Two-electron density-matrix bounds for borylphosphaethyne (H₂BCP) with C–P at 2.3 Å, (10e, 10o)

The model geometry is planar C2v, with these bond lengths in Å: C–P 1.56; B–C 1.51; each B–H 1.20. Angles: P–C–B 180°, H1–B–C 120°. From there C–P is set to 2.3 Å, the pieces moving rigidly. H is the Coulomb Hamiltonian of 10 electrons in the 10 natural orbitals of a ¹A₁ CASSCF/cc-pVDZ solution, with 9 inner orbitals (6 a₁, 1 b₁, 2 b₂) kept full. This finite model is defined by its integrals in double precision, and its lower bounds say nothing about the continuum.

Orbitals (C2v labels; main atomic weights):
1 (a₁): P 3s
2 (a₁): σ(B–C); C 2s 42%, B 2p 31%
3 (a₁): σ(C–P); P 3p 41%, C 2p 37%
4 (b₂): in-plane π(C–P); P 3p 62%, C 2p 36%
5 (b₁): π(C–P, B–C); P 3p 46%, C 2p 44%
6 (b₁): π*(C–P); P 3p 55%, C 2p 37%
7 (b₂): in-plane π*(C–P); C 2p 59%, P 3p 38%
8 (a₁): σ*(C–P); P 3p 57%, C 2p 19%
9 (a₁): σ*(B–C); B 2p 31%, C 2p 24%, B 2s 23%
10 (b₁): π*(B–C); B 2p 63%, C 2p 17%, non-valence 20%

The determinant Φ with occupations |2222200000⟩ lies at −404.1278 hartree. E is H's lowest singlet eigenvalue, in millihartree (mEh) from there, and −E will be called the correlation energy. How closely does each positivity condition bound E, and what does it forbid?

Energy bounds are rounded outwards (lower ones down, upper ones up). The gaps and percentages that follow come from the printed numbers, and are rounded down where marked ≥.

⟨H⟩ is linear in the one- and two-electron density matrices (the moments), so its minimum under conditions that every state obeys is a lower bound, here certified in interval arithmetic. The minimizing moments are called the optimum. With annihilators a, occupations n = a†a and their total N, ⟨B†B⟩ ≥ 0 for any linear combination B of monomials aa (D), a†a† (Q) or a†a (G). For aaa (T1) or a†aa (T2), the three-electron terms cancel in ⟨B†B + BB†⟩ ≥ 0. The moments are spin-invariant, and obey the sum rules ⟨X(N − 10)⟩ = ⟨XS_z⟩ = 0 for X = 1 or a†a. So the 10 electrons form 15 singlet and 30 triplet pairs, as do the 10 holes. The 821 distinct moments fill blocks of these sizes.
operators | A₁ | A₂ | B₁ | B₂
D, Q, spin 0 | 24 | 6 | 15 | 10
D, Q, spin 1 | 14 | 6 | 15 | 10
G, spin 0 | 38 | 12 | 30 | 20
G, spin 1 | 38 | 12 | 30 | 20
T1, spin 1/2 | 105 | 60 | 95 | 70
T1, spin 3/2 | 30 | 30 | 34 | 26
T2, spin 1/2 | 320 | 180 | 288 | 212
T2, spin 3/2 | 135 | 90 | 129 | 96

H couples Φ by V = 133 mEh to a function with occupations |2222020000⟩ that lies Δ = 157 above it, so those two alone reach about Δ/2 − √(V² + Δ²/4) = −76. Full CI (5,072 ¹A₁ functions) gives a state Ψ with the leading weights |2222200000⟩ 0.604, |2222020000⟩ 0.104, |2221111000⟩ 0.085, |2220202000⟩ 0.065, |2220022000⟩ 0.025, |2211201100⟩ 0.022 and occupations 1.993, 1.978, 1.878, 1.651, 1.568, 0.427, 0.351, 0.124, 0.016, 0.014. Another singlet lies only about 77 mEh higher, so an optimum may resemble a mixture of states more than Ψ. Ψ proves E ≤ −250.02 and is numerically exact, so a lower bound's gap to that is its own slack. Among cheaper upper bounds, CISD (112 functions) gives −192, CISDT (554 functions) gives −203 and CISDTQ (1,749 functions) gives −242.6.

In the ladder, Pauli caps each spin orbital at one electron. An eigenvalue is the least value of a condition's mean square over B with coefficients of norm 1, and the last column has those below −10⁻⁵ of the next two conditions, at each optimum.
conditions | E ≥ | gap | gap over −E | seconds | eigenvalues
D | −8201 | 7950.98 | 3180% | 1.2 | Q −4.0, G −20
D+Pauli | −5582 | 5331.98 | 2133% | 0.4 | Q −1.0, G −6.9
DQ | −2687 | 2436.98 | 975% | 0.4 | G −3.9, T1 −0.50
DG | −332.7 | 82.68 | 33% | 1.1 | Q −0.20, T1 −0.19
DQG | −290.0 | 39.98 | 16% | 1.3 | T1 −0.028, T2 −0.042
DQG+T1 | −273.9 | 23.88 | 9.6% | 2.0 | T2 −0.016
DQG+T2 | −254.87 | 4.85 | 1.9% | 10 | T1 −0.00035
DQG+T1+T2 | −254.85 | 4.83 | 1.9% | 13 | –

D alone lets orbital 1 [P 3s] hold 4.89 electrons, and Pauli closes 33% of the D gap.

The D+Pauli optimum violates Q, for example on orbital 2 [σ(B–C)]. For B = a†₂↑a†₂↓, B†B = (1−n₂↑)(1−n₂↓) = 1 − n₂↑ − n₂↓ + n₂↑n₂↓ has the mean 0.005 in Ψ, but −0.820 in that optimum. In all, Q closes 54% of the D+Pauli gap. Imposing this inequality alone gives E ≥ −5381, or 6.9% of the gain from Q.

The DQ optimum violates G, for example on orbitals 4 [in-plane π(C–P)] and 7 [in-plane π*(C–P)]. For B = a†₄↑a₇↑, B†B = (1−n₄↑)n₇↑ = n₇↑ − n₄↑n₇↑ has the mean 0.141 in Ψ, but −1.500 in that optimum. In all, G closes 98% of the DQ gap. Imposing this inequality alone gives E ≥ −2675, or 0.5% of the gain from G. All of G on these 2 orbitals gives E ≥ −2671, or 0.7% of that gain.

The DG optimum violates Q, for example on orbitals 5 [π(C–P, B–C)] and 6 [π*(C–P)]. Take B₁ = a†₆↑a†₆↓ and B₂ = a†₅↑a†₅↓.
rounded mean of | Ψ | DG
B₁†B₁ = (1−n₆↑)(1−n₆↓) = 1 − n₆↑ − n₆↓ + n₆↑n₆↓ | 0.725 | 0.683
B₂†B₂ = (1−n₅↑)(1−n₅↓) = 1 − n₅↑ − n₅↓ + n₅↑n₅↓ | 0.153 | 0.082
B₁†B₂ = a₆↓a₆↑a†₅↑a†₅↓ = a†₅↑a†₅↓a₆↓a₆↑ | −0.320 | −0.311
In the last column the cross term's size exceeds the Cauchy–Schwarz limit √(0.683×0.082) = 0.237. For B = B₁ + 2B₂, ⟨B†B⟩ = 0.683 + 4×0.082 − 4×0.311 = −0.233, against 0.057 in Ψ. In all, Q closes 52% of the DG gap. Imposing this 2×2 block alone gives E ≥ −332.3, or 0.9% of the gain from Q. All of Q on these 2 orbitals gives E ≥ −332.1, or 1.4% of that gain.

The DQG optimum violates T1, for example on orbitals 4 [in-plane π(C–P)] and 7 [in-plane π*(C–P)]. For B = a₇↑a₄↓a₄↑ (braces are anticommutators), {B†, B} = n₄↑n₄↓n₇↑ + (1−n₄↑)(1−n₄↓)(1−n₇↑) = 1 − n₄↑ − n₄↓ − n₇↑ + n₄↑n₄↓ + n₄↑n₇↑ + n₄↓n₇↑ has the mean 0.004 in Ψ, but −0.009 in that optimum. In all, T1 closes 40% of the DQG gap. Imposing this inequality alone gives E ≥ −289.8, or 1.2% of the gain from T1. All of T1 on these 2 orbitals gives E ≥ −289.8, or 1.2% of that gain.

The DQG optimum violates T2, for example on orbitals 4 [in-plane π(C–P)], 6 [π*(C–P)] and 7 [in-plane π*(C–P)]. For B = a†₆↓a₇↑a₄↑, {B†, B} = n₄↑(1−n₆↓)n₇↑ + (1−n₄↑)n₆↓(1−n₇↑) = n₆↓ − n₄↑n₆↓ + n₄↑n₇↑ − n₆↓n₇↑ has the mean 0.009 in Ψ, but −0.011 in that optimum. In all, T2 closes 88% of the DQG gap. Imposing this inequality alone gains next to nothing. All of T2 on these 3 orbitals gives E ≥ −289.8, or 0.6% of the gain from T2.

The DQG+T1 optimum violates T2, for example on orbitals 3 [σ(C–P)], 6 [π*(C–P)], 7 [in-plane π*(C–P)] and 8 [σ*(C–P)]. Take B₁ = a†₆↓a₈↑a₆↑, B₂ = a†₇↓a₈↑a₇↑ and B₃ = a†₃↓a₈↑a₃↑.
rounded mean of | Ψ | DQG+T1
{B₁†, B₁} = n₆↑(1−n₆↓)n₈↑ + (1−n₆↑)n₆↓(1−n₈↑) = n₆↓ − n₆↑n₆↓ + n₆↑n₈↑ − n₆↓n₈↑ | 0.0498 | 0.0505
{B₂†, B₂} = n₇↑(1−n₇↓)n₈↑ + (1−n₇↑)n₇↓(1−n₈↑) | 0.0498 | 0.0460
{B₃†, B₃} = n₃↑(1−n₃↓)n₈↑ + (1−n₃↑)n₃↓(1−n₈↑) | 0.0251 | 0.0200
{B₁†, B₂} = [n₈↑ + (1−n₈↑)]a†₆↑a†₇↓a₇↑a₆↓ = a†₆↑a†₇↓a₇↑a₆↓ | −0.0441 | −0.0462
{B₁†, B₃} = [n₈↑ + (1−n₈↑)]a†₃↓a†₆↑a₆↓a₃↑ = a†₃↓a†₆↑a₆↓a₃↑ | 0.0009 | 0.0072
{B₂†, B₃} = [n₈↑ + (1−n₈↑)]a†₃↓a†₇↑a₇↓a₃↑ = a†₃↓a†₇↑a₇↓a₃↑ | 0.0032 | 0.0091
For B = B₁ + B₂ − B₃, the last column gives ⟨B†B + BB†⟩ = 0.0505 + 0.0460 + 0.0200 − 2×0.0462 − 2×0.0072 − 2×0.0091 = −0.0085, against 0.0283 in Ψ. In all, T2 closes 80% of the DQG+T1 gap. Imposing this 3×3 block alone gains next to nothing. All of T2 on these 4 orbitals gives E ≥ −273.7, or 1.0% of the gain from T2.

The optima's moments, here and above, are uncertified. In this selection, n with no arrow counts both spins, and S is an orbital's spin.
rounded mean of | Ψ | DQG+T1+T2 | DQG+T1 | DQG | DQ
n₁ | 1.993 | 1.992 | 1.983 | 1.980 | 1.000
n₂ | 1.978 | 1.975 | 1.965 | 1.960 | 1.000
n₃ | 1.878 | 1.873 | 1.866 | 1.870 | 1.000
n₄ | 1.651 | 1.647 | 1.659 | 1.647 | 1.000
n₅ | 1.568 | 1.577 | 1.601 | 1.582 | 1.000
n₆ | 0.427 | 0.423 | 0.426 | 0.447 | 1.000
n₇ | 0.351 | 0.353 | 0.321 | 0.324 | 1.000
n₈ | 0.124 | 0.129 | 0.140 | 0.135 | 1.000
n₉ | 0.016 | 0.017 | 0.020 | 0.026 | 1.000
n₁₀ | 0.014 | 0.016 | 0.020 | 0.028 | 1.000
a†₆↑a†₆↓a₅↓a₅↑ | −0.320 | −0.312 | −0.301 | −0.300 | −0.030
a†₇↑a†₇↓a₄↓a₄↑ | −0.274 | −0.268 | −0.257 | −0.243 | −0.837
a†₈↑a†₈↓a₃↓a₃↑ | −0.146 | −0.148 | −0.156 | −0.163 | −0.147
S₄·S₅ | −0.066 | −0.069 | −0.071 | −0.094 | −0.003
S₇·S₈ | −0.022 | −0.024 | −0.023 | −0.020 | −0.022

So −254.85 ≤ E ≤ −250.02. CISD provably holds at least 192/290.0 ≥ 66.2% of the correlation energy by DQG, and 192/254.85 ≥ 75.3% by DQG+T1+T2.